Three charges, L = 1 with even parity: a lower bound from the local energy, built term by term

Particles 1 and 2 move with masses 1 and 4 and charges −1 and −1, around a fixed particle 3 of charge 2. The distances of 1 and 2 from 3 are a and b, and from each other u. Throughout, ∇² stands for Σ∇ᵢ²/mᵢ and ∇f·∇g for Σ∇ᵢf·∇ᵢg/mᵢ, summed over the moving particles. E is the lowest level with orbital angular momentum 1 and even parity. In units with ħ = 1, in which the Coulomb energy of unit charges at unit distance is 1,
  H = −∇²/2 + V, with V = −2/a − 2/b + 1/u.
A large variational calculation gives E ≈ −2.12982 (computed), and the continuum for this symmetry starts at −2 (the symmetry rules out s orbitals). The task is to prove a lower bound without a basis set.

The configurations are |a − b| ≤ u ≤ a + b. The cosines of the triangle's angles at 1, 2 and 3 are c₁ = (a² + u² − b²)/(2au), c₂ = (b² + u² − a²)/(2bu) and c = (a² + b² − u²)/(2ab). The Cartesian coordinates x₁, y₁, x₂, y₂ are measured from 3. The lowest state with angular momentum 0 about the z axis is unique and has no nodes beyond those that its symmetry forces, so it is χ times a function of a, b and u, where χ = x₁y₂ − y₁x₂. As ∇²χ = 0, ∇²(χf) = χΔf, where Δf = ∇²f + 2∇χ·∇f/χ. Then
  |∇a|² = 1, |∇b|² = 1/4, |∇u|² = 5/4, ∇a·∇b = 0, ∇a·∇u = c₁, ∇b·∇u = c₂/4, Δa = 4/a, Δb = 1/b, Δu = 5/u.

The local energy of φ = χ exp(−S) is
  W = Hφ/φ = V + ΔS/2 − |∇S|²/2.
For any state ψ of this form, integration by parts gives ⟨ψ|H − W|ψ⟩ = ∫|∇ψ − ψ∇φ/φ|²/2 ≥ 0, so E ≥ inf W (Barta's inequality). Here S must be finite inside the region. It may have cusps, but no kink across a surface, which would add a delta function to W. W is concave in the coefficients of S, so optimizing them is a convex problem with one constraint for each configuration, and only a few constraints are active. Adding a multiple of f to S changes W at the rate Δf/2 − ∇S·∇f. It can raise the best bound by at most its coefficient times the sum of these rates, weighted by the active constraints' Lagrange multipliers. Limits are for ε → 0⁺. Where W diverges, the constraint is that its leading coefficient is not negative, and the rates are those of that coefficient. The rates use the printed coefficients. Multipliers and optimized values are only computed. The multipliers add up to 1, apart from those where W diverges, and negligible ones are left out. “Proved” means that W ≥ the bound, with its denominators cleared, was verified rigorously for all configurations by Bernstein subdivision. Proved bounds are rounded down, and the gaps and their percentages come from the bounds and E as printed.

Start with S = αa + βb + γu, for which
  W = 2(α − 1)/a + (β − 4)/(2b) + (5γ + 2)/(2u) − α²/2 − β²/8 − 5γ²/8 − αγc₁ − βγc₂/4.
With γ = 0, β = 4 and α = 1, E ≥ −2.5 is proved, which leaves a gap of 0.37 to the computed E.
At the optimum, the active constraints are:
  (1) a = 1/ε + 2, b = 2, u = 1/ε (particle 1 far away, in line on the same side of 3): W → −α²/2 − αγ − β²/8 + βγ/4 − 5γ²/8 + β/4 − 1, multiplier 1
  (2) a = 2 + ε, b = ε, u = 2 (particle 2 at 3, in line on the same side of 3): εW → β/2 − 2, multiplier 1.5
  (3) a = ε, b = 2 + ε, u = 2 (particle 1 at 3, in line on the same side of 3): εW → 2α − 2, multiplier 0.5
Constraint (1) lies on a = 1/ε + ℓ, b = ℓ, u = 1/ε for some ℓ, where
  W → (β − 4)/(2ℓ) − (α + γ)²/2 − (β − γ)²/8.

Each new term comes from a scan of simple ones, with constants sized from the variational wave function. Every candidate in turn is added, with all the coefficients roughly optimized, and one is picked by how much of the gap it closes, with a penalty for a long Δf. The other candidates shown are sampled afterwards, favouring those that gain, but leaving out any that beat it or nearly tie. Pairs of the candidates shown are tried too, though some may be skipped. A pair is kept only if it looks clearly better than those tried that include the term picked and have no tiny coefficient. The search also tries dropping a term that it added earlier, or changing any constant in it. These tries are reported only when they are adopted.

Round 1. About 190 candidates are tried for a term δf, including these:
  f = ln(2 + b), Δf = 1/(b(2 + b)) − 1/(4(2 + b)²).
  f = a²/(b + u), Δf = 10/(b + u) − a²/(b(b + u)²) − 5a²/(u(b + u)²) − 4ac₁/(b + u)² + a²(3 + c₂)/(b + u)³.
  f = ln(100 + a²), Δf = 10/(100 + a²) − 4a²/(100 + a²)².
  f = ab/(a + b), Δf = (2a⁴ + a³b + 4ab³ + 8b⁴)/(2ab(a + b)³).
  f = ln(10 + a²), Δf = 10/(10 + a²) − 4a²/(10 + a²)².
  f = b²/(a + u), Δf = 5/(2(a + u)) − 4b²/(a(a + u)²) − 5b²/(u(a + u)²) − bc₂/(a + u)² + b²(9 + 8c₁)/(2(a + u)³).
The rates are left out, because not all their weighted sums are reliable.
With all the coefficients optimized again:
  f | best δ | bound
  ln(2 + b) | no gain (meaning under about 1% of what is left to gain)
  a²/(b + u) | −0.18 | −2.34
  ln(100 + a²) | no gain
  ab/(a + b) | 0.34 | −2.29
  ln(10 + a²) | no gain
  b²/(a + u) | −0.18 | −2.39
Some of their pairs, including the one that looked best, as δf + ηg:
  f | g | best δ, η | bound
  a²/(b + u) | b²/(a + u) | −0.12, −0.093 | −2.25
  ln(2 + b) | a²/(b + u) | 1.5, −0.28 | −2.21
  ln(100 + a²) | b²/(a + u) | −0.047, −0.18 | −2.39
  a²/(b + u) | ab/(a + b) | −0.016, 0.28 | −2.28
Keep ln(2 + b) and a²/(b + u), so that S = αa + βb + γu + δ ln(2 + b) + ηa²/(b + u).
With η = −0.27, δ = 1.6, γ = −0.27, β = 3.2 and α = 1.114, E ≥ −2.214 is proved, which leaves a gap of 0.084.
At the optimum, the active constraints are:
  (1) a = 1/ε + 0.47, b = 0.63, u = 1/ε + 0.16 (particle 1 far away, 61° apart as seen from 3): multiplier 0.58
  (2) a = 1/ε, b = 0.64, u = 1/ε + 0.64 (particle 1 far away, in line on opposite sides of 3): multiplier 0.25
  (3) a = 1/ε + 0.64, b = 0.64, u = 1/ε (particle 1 far away, in line on the same side of 3): multiplier 0.1
  (4) a = 0.23, b = 0.12, u = 0.33 (139° apart as seen from 3): multiplier 0.07
Constraint (2) lies on a = 1/ε, b = ℓ, u = 1/ε + ℓ for some ℓ, where
  W → (β − η − 4)/(2ℓ) − (α + γ + η)²/2 + δ/(2ℓ(2 + ℓ)) − δ/(8(2 + ℓ)²) − (β + γ − 2η + δ/(2 + ℓ))²/8.

Round 2. About 190 candidates are tried for a term ζf, including these:
  f = a²/(2 + a), Δf = 10/(2 + a) − 8a/(2 + a)² + 2a²/(2 + a)³.
  f = b²/(10 + a + b + u), Δf = 5/(2(10 + a + b + u)) − 4b²/(a(10 + a + b + u)²) − 5b²/(u(10 + a + b + u)²) − b(2 + c₂)/(10 + a + b + u)² + b²(5 + 4c₁ + c₂)/(10 + a + b + u)³.
  f = ab/(a + b).
  f = au/(30 + a + b + u), Δf = 5a/(u(30 + a + b + u)) + 4u/(a(30 + a + b + u)) + 2c₁/(30 + a + b + u) − a(15 + 4c₁ + c₂)/(2(30 + a + b + u)²) − au/(b(30 + a + b + u)²) − 2u(3 + c₁)/(30 + a + b + u)² + au(5 + 4c₁ + c₂)/(30 + a + b + u)³.
  f = bu/(a + b + u), Δf = −(a³ − a²b − a²u − 16ab² + 4abu − 4au² − 4b³ + 12b²u)/(4abu(a + b + u)).
  f = bu/(30 + a + b + u), Δf = 5b/(u(30 + a + b + u)) + u/(b(30 + a + b + u)) + c₂/(2(30 + a + b + u)) − 4bu/(a(30 + a + b + u)²) − b(15 + 4c₁ + c₂)/(2(30 + a + b + u)²) − u(3 + c₂)/(2(30 + a + b + u)²) + bu(5 + 4c₁ + c₂)/(30 + a + b + u)³.
With all the coefficients optimized again:
  f | rates at (1), (2), (3), (4) | weighted sum | best ζ | bound
  a²/(2 + a) | −0.57, −0.57, −0.57, 1.9 | −0.40 | −0.20 | −2.171
  b²/(10 + a + b + u) | 0, 0, 0, 0.092 | 0.0064 | 0.28 | −2.209
  ab/(a + b) | −0.23, −0.24, −0.24, 1.7 | −0.098 | −0.046 | −2.207
  au/(30 + a + b + u) | −0.11, −0.48, 0.027, 0.16 | −0.17 | −0.23 | −2.185
  bu/(a + b + u) | −0.11, −0.12, −0.12, 1.1 | −0.029 | −0.030 | −2.209
  bu/(30 + a + b + u) | −0.11, −0.12, −0.12, 0.064 | −0.10 | −0.19 | −2.198
Keep a²/(2 + a), so that S = αa + βb + γu + δ ln(2 + b) + ηa²/(b + u) + ζa²/(2 + a).
With ζ = −0.2, η = −0.2, δ = 0.8, γ = −0.2, β = 3.52 and α = 1.15, E ≥ −2.172 is proved, which leaves a gap of 0.042.
At the optimum, the active constraints are:
  (1) a = 4.12, b = 0.46, u = 4.16 (92° apart as seen from 3): multiplier 0.89
  (2) a = 1, b = 4.4, u = 3.4 (in line on the same side of 3): multiplier 0.1
  (3) a = 1/ε, b = 0.6, u = 1/ε + 0.6 (particle 1 far away, in line on opposite sides of 3): multiplier 0.01

Round 3. About 190 candidates are tried for a term κf, including these:
  f = u²/(a + b), Δf = 25/(2(a + b)) − 4u²/(a(a + b)²) − u²/(b(a + b)²) − u(4c₁ + c₂)/(a + b)² + 5u²/(2(a + b)³).
  f = a(b − u)/(2 + b + u).
  f = b²/(10 + a + b + u).
  f = a(b − u)/(5 + b + u).
  f = ln(2 + b²), Δf = 5/(2(2 + b²)) − b²/(2 + b²)².
With all the coefficients optimized again:
  f | rates at (1), (2), (3) | weighted sum | best κ | bound
  u²/(a + b) | −0.092, 1.8, −2.4 | 0.074 | 0.050 | −2.167
  a(b − u)/(2 + b + u) | 0.11, 0.021, 0.20 | 0.10 | 0.049 | −2.168
  b²/(10 + a + b + u) | 0.017, −0.41, 0 | −0.026 | −0.59 | −2.162
  a(b − u)/(5 + b + u) | 0.066, 0.012, 0.20 | 0.062 | 0.034 | −2.170
  ln(2 + b²) | 0.13, −0.32, −0.015 | 0.084 | 0.30 | −2.151
Keep ln(2 + b²), so that S = αa + βb + γu + δ ln(2 + b) + ηa²/(b + u) + ζa²/(2 + a) + κ ln(2 + b²).
With κ = 0.3, ζ = −0.6, η = −0.096, δ = 1.3, γ = −0.11, β = 3.273 and α = 1.306, E ≥ −2.152 is proved, which leaves a gap of 0.022.
At the optimum, the active constraints are:
  (1) a = 3.05, b = 0.56, u = 3.19 (99° apart as seen from 3): multiplier 0.483
  (2) a = 24.48, b = 0.88, u = 23.6 (in line on the same side of 3): multiplier 0.29
  (3) a = 2.2, b = 0.24, u = 2.44 (in line on opposite sides of 3): multiplier 0.18
  (4) a = 1.5, b = 1, u = 2.5 (in line on opposite sides of 3): multiplier 0.04
  (5) a = 0.8, b = 3.7, u = 2.9 (in line on the same side of 3): multiplier 0.007

Round 4. About 190 candidates are tried for a term νf, including these:
  f = ln(3 + a + u), Δf = 4/(a(3 + a + u)) + 5/(u(3 + a + u)) − (9 + 8c₁)/(4(3 + a + u)²).
  f = a²/(2 + b + u), Δf = 10/(2 + b + u) − a²/(b(2 + b + u)²) − 5a²/(u(2 + b + u)²) − 4ac₁/(2 + b + u)² + a²(3 + c₂)/(2 + b + u)³.
  f = u²/(2 + u), Δf = 25/(2(2 + u)) − 10u/(2 + u)² + 5u²/(2(2 + u)³).
One more from the sample is left out, because its weighted sum of rates is unreliable.
With all the coefficients optimized again:
  f | rates at (1), (2), (3), (4), (5) | weighted sum | best ν | bound
  ln(3 + a + u) | −0.032, 0.0028, −0.080, −0.055, 0.37 | −0.029 | −0.27 | −2.1469
  a²/(2 + b + u) | 0.20, −0.93, 0.25, 0.53, 0.40 | −0.10 | −0.043 | −2.1502
  u²/(2 + u) | −0.070, 0.61, −0.42, −0.49, 0.94 | 0.054 | 0.28 | −2.1433
Keep u²/(2 + u), so that S = αa + βb + γu + δ ln(2 + b) + ηa²/(b + u) + ζa²/(2 + a) + κ ln(2 + b²) + νu²/(2 + u).
With ν = 0.28, κ = 0.4, ζ = −0.6, η = −0.08, δ = 1.8, γ = −0.353, β = 3.034 and α = 1.258, E ≥ −2.1437 is proved, which leaves a gap of 0.014.
At the optimum, the active constraints are:
  (1) a = 4.03, b = 0.62, u = 3.95 (78° apart as seen from 3): multiplier 0.62
  (2) a = 2.72, b = 0.24, u = 2.68 (78° apart as seen from 3): multiplier 0.19
  (3) a = 1/ε, b = 0.8, u = 1/ε + 0.8 (particle 1 far away, in line on opposite sides of 3): multiplier 0.12
  (4) a = 1.4, b = 1.2, u = 2.6 (in line on opposite sides of 3): multiplier 0.06
  (5) a = 0.77, b = 2.6, u = 1.83 (in line on the same side of 3): multiplier 0.01

Round 5. About 180 candidates are tried for a term τf, including these:
  f = 1/(20 + b + u), Δf = −1/(b(20 + b + u)²) − 5/(u(20 + b + u)²) + (3 + c₂)/(20 + b + u)³.
  f = 1/(20 + a + b), Δf = −4/(a(20 + a + b)²) − 1/(b(20 + a + b)²) + 5/(2(20 + a + b)³).
  f = (a − b)²/(2 + u)², Δf = 8(a − b)/(a(2 + u)²) − 2(a − b)/(b(2 + u)²) + 5/(2(2 + u)²) − 10(a − b)²/(u(2 + u)³) + 2(a − b)(c₂ − 4c₁)/(2 + u)³ + 15(a − b)²/(2(2 + u)⁴).
  f = au/(a + b + u), Δf = (a³ + 19a²b − 3a²u + 4ab² − 16abu − 4b³ + 4b²u + 16bu²)/(4abu(a + b + u)).
  f = au/(a + u), Δf = (10a⁴ + 9a³u − 4ab²u + 8au³ + 8u⁴)/(2au(a + u)³).
With all the coefficients optimized again:
  f | rates at (1), (2), (3), (4), (5) | weighted sum | best τ | bound
  1/(20 + b + u) | 0.00015, −0.0029, 0, 0.0023, −0.0014 | −0.00033 | −5.5 | −2.1417
  1/(20 + a + b) | 0.00047, −0.0023, 0, −0.00030, −0.0014 | −0.00018 | −5.3 | −2.1425
  (a − b)²/(2 + u)² | 0.016, −0.26, 0, 0.078, −0.75 | −0.042 | −0.088 | −2.1410
  au/(a + b + u) | 0.0702, −0.0771, −0.409, 0.250, 0.443 | −0.00078 | no gain
  au/(a + u) | 0.0215, 0.160, −0.503, 0.199, 0.492 | 0.00023 | no gain
Keep (a − b)²/(2 + u)², so that S = αa + βb + γu + δ ln(2 + b) + ηa²/(b + u) + ζa²/(2 + a) + κ ln(2 + b²) + νu²/(2 + u) + τ(a − b)²/(2 + u)².
With τ = −0.09, ν = 0.35, κ = 0.3, ζ = −0.56, η = −0.07, δ = 1.4, γ = −0.417, β = 3.234 and α = 1.216, E ≥ −2.1413 is proved, which leaves a gap of 0.011.

In all, S = 1.216a + 3.234b − 0.417u + 1.4 ln(2 + b) − 0.07a²/(b + u) − 0.56a²/(2 + a) + 0.3 ln(2 + b²) + 0.35u²/(2 + u) − 0.09(a − b)²/(2 + u)²
gives E ≥ −2.1413. The gap is 3.1% of the first one, and 8.8% of the binding energy. Optimized, all the terms give −2.1410, and leaving out one that was added earlier would give:
  without ln(2 + b): −2.301
  without a²/(b + u): −2.163
  without a²/(2 + a): −2.188
  without ln(2 + b²): −2.162
  without u²/(2 + u): −2.151